Ground-state bootstrap of a Kerr oscillator with three- and four-photon driving

A bosonic mode a has, with no cut-off on the number of quanta,
  H = a†²a² + 2a†a − 0.5(a†³ + a³) + 0.25(a†⁴ + a⁴) − 0.5(a†²a + a†a²).
Bound its lowest eigenvalue E₀ on both sides.

Bounds, including derived ones, are rounded outwards (lower ones down, upper ones up). Widths and growth factors come from the printed numbers, and keep two significant digits.

Means are taken in a ground state, averaged over complex conjugation, so they are real. The equation of motion is
  [a, H] = a†³ + 2a†a² − 1.5a†² − a†a − 0.5a² + 2a
For y(m, n) = ⟨a†ᵐaⁿ⟩, stationarity is the recursion
  −n y(m + 3, n − 1) + 2(m − n) y(m + 1, n + 1) + m y(m − 1, n + 3) + 1.5n y(m + 2, n − 1) − 0.5(m − 2n) y(m + 1, n) − 0.5(2m − n) y(m, n + 1) − 1.5m y(m − 1, n + 2) − 1.5n(n − 1) y(m + 2, n − 2) + (m − n)(m + n + 1) y(m, n) + 1.5m(m − 1) y(m − 2, n + 2) + 1.5n(n − 1) y(m + 1, n − 2) + 0.5n(n − 1) y(m, n − 1) − 0.5m(m − 1) y(m − 1, n) − 1.5m(m − 1) y(m − 2, n + 1) − n(n − 2)(n − 1) y(m + 1, n − 3) + m(m − 2)(m − 1) y(m − 3, n + 1) + 0.5n(n − 2)(n − 1) y(m, n − 3) − 0.5m(m − 2)(m − 1) y(m − 3, n) − 0.25n(n − 3)(n − 2)(n − 1) y(m, n − 4) + 0.25m(m − 3)(m − 2)(m − 1) y(m − 4, n) = 0
Some of its first cases, as ⟨[O, H]⟩ = 0, are
  O = a: ⟨a³⟩ + 2⟨a†a²⟩ − 2⟨a²⟩ − ⟨a†a⟩ + 2⟨a⟩ = 0
  O = a²: 6⟨a†a³⟩ − ⟨a³⟩ − 5⟨a†a²⟩ + 9⟨a²⟩ − 4⟨a⟩ = 0
  O = a†a²: −⟨a⁵⟩ + 2⟨a†a⁴⟩ + 2⟨a†²a³⟩ + 1.5⟨a⁴⟩ − 3⟨a†a³⟩ − 1.5⟨a†²a²⟩ + 3⟨a³⟩ + 4⟨a†a²⟩ − 3⟨a²⟩ − ⟨a†a⟩ = 0
  O = a³: 6⟨a†a⁴⟩ + 3⟨a†²a³⟩ − 1.5⟨a⁴⟩ − 3⟨a†a³⟩ − 4.5⟨a†²a²⟩ + 12⟨a³⟩ + 9⟨a†a²⟩ − 3⟨a²⟩ − 9⟨a†a⟩ + 6⟨a⟩ − 3 = 0
No operator lowers the ground energy, so ⟨O†[H, O]⟩ ≥ 0:
  O = a: −⟨a⁴⟩ − 2⟨a†²a²⟩ + 1.5⟨a³⟩ + 1.5⟨a†a²⟩ − 2⟨a†a⟩ ≥ 0
  O = a†: ⟨a⁴⟩ + 2⟨a†²a²⟩ − 1.5⟨a³⟩ − 1.5⟨a†a²⟩ + 6⟨a†a⟩ − 2⟨a⟩ + 2 ≥ 0
  O = a†a: −4⟨a⁴⟩ + 4.5⟨a³⟩ + 0.5⟨a†a²⟩ ≥ 0
  O = a²: −2⟨a†a⁵⟩ − 4⟨a†³a³⟩ + 3⟨a†a⁴⟩ + 3⟨a†²a³⟩ − 3⟨a⁴⟩ − 6⟨a†²a²⟩ + 3⟨a³⟩ + ⟨a†a²⟩ ≥ 0
  O = a†²: 2⟨a†a⁵⟩ + 4⟨a†³a³⟩ − 3⟨a†a⁴⟩ − 3⟨a†²a³⟩ + 7⟨a⁴⟩ + 30⟨a†²a²⟩ − 9⟨a³⟩ − 15⟨a†a²⟩ + 48⟨a†a⟩ − 12⟨a⟩ + 12 ≥ 0

For a short certificate, H equals −0.24 + v†Gv, where the positive pivots of G's Gaussian elimination show that it is a sum of squares:
  v = (a², a†², a, a†, 1), G = [0.91, 0.25, −0.4473, −0.208, −0.0455; 0.25, 0.09, −0.292, −0.0527, −0.0217; −0.4473, −0.292, 1.5909, 0.0672, 0.0968; −0.208, −0.0527, 0.0672, 0.0491, 0.0086; −0.0455, −0.0217, 0.0968, 0.0086, 0.0109], pivots ≈ 0.91, 0.021, 0.029, 6.3×10⁻⁴, 0.0046
So E₀ ≥ −0.24.

By themselves, squares O†O with O above degree 2 add nothing, since their leading terms can't cancel. They count in the rows that impose both ⟨O†O⟩ ≥ 0 and ⟨O†[H, O]⟩ ≥ 0. The table has the least and greatest ⟨H⟩ that the constraints allow, for all O up to a degree, from exactly checked semidefinite duals. The width between them is relative to 0.207, the best upper bound's gain over the best coherent state, whose energy is about 0.

constraints | free moments | lower | upper | width | seconds
squares only | 8 | −0.222 | none | — | 0.02
both, degree 2 | 9 | −0.222 | 0.069 | 1.4 | 0.04
both, degree 3 | 12 | −0.20756 | −0.134 | 0.36 | 0.06
both, degree 4 | 15 | −0.20689278 | −0.206878 | 7.1×10⁻⁵ | 0.1
both, degree 5 | 18 | −0.206891815 | −0.206891811 | 1.9×10⁻⁸ | 0.2

A trial state with 70 oscillator states gives E₀ ≤ −0.206891812. With constraints left out at degree 4, each bound's distance from the opposite end of the best interval, [−0.206891815, −0.206891812], grows by the factor in brackets:

restriction | lower | upper
O above degree 2 only annihilates | −0.221 (×15000) | −0.032 (×13000)
O above degree 2 has at most one creation operator | −0.2150 (×8400) | −0.038 (×12000)
⟨O†[H, O]⟩ ≥ 0 only to degree 3, stationarity kept | −0.2068930 (×1.2) | −0.20677 (×8.8)
⟨O†O⟩ only to degree 3 | −0.20756 (×690) | −0.192 (×1100)

With ⟨H⟩ at most the trial state's energy, the constraints bound other means, beside uncertified values.

mean of | certified at degree 4 | an optimum with squares only
a†a | [0.05841, 0.05843] | 0.045
a†²a² | [0.14405, 0.14409] | 0.17
a† + a | [−0.16560, −0.16556] | −0.11
a†² + a² | [−0.006131, −0.006107] | 0.029

The vacuum gives E₀ ≤ 0. On the Fock states |0⟩, |1⟩, |3⟩, |4⟩, |7⟩,
  H = [0, 0, −0.5√6, 0.5√6, 0; 0, 2, 0, −√6, 0; −0.5√6, 0, 12, −3, 0.5√210; 0.5√6, −√6, −3, 20, −0.5√210; 0, 0, 0.5√210, −0.5√210, 56],
and the vector (1, −0.07, 0.1, −0.06, −0.02) gives E₀ ≤ −0.194. The ratio ⟨a†²a²⟩/⟨a†a⟩² is in [42.193, 42.234], so the quanta are bunched.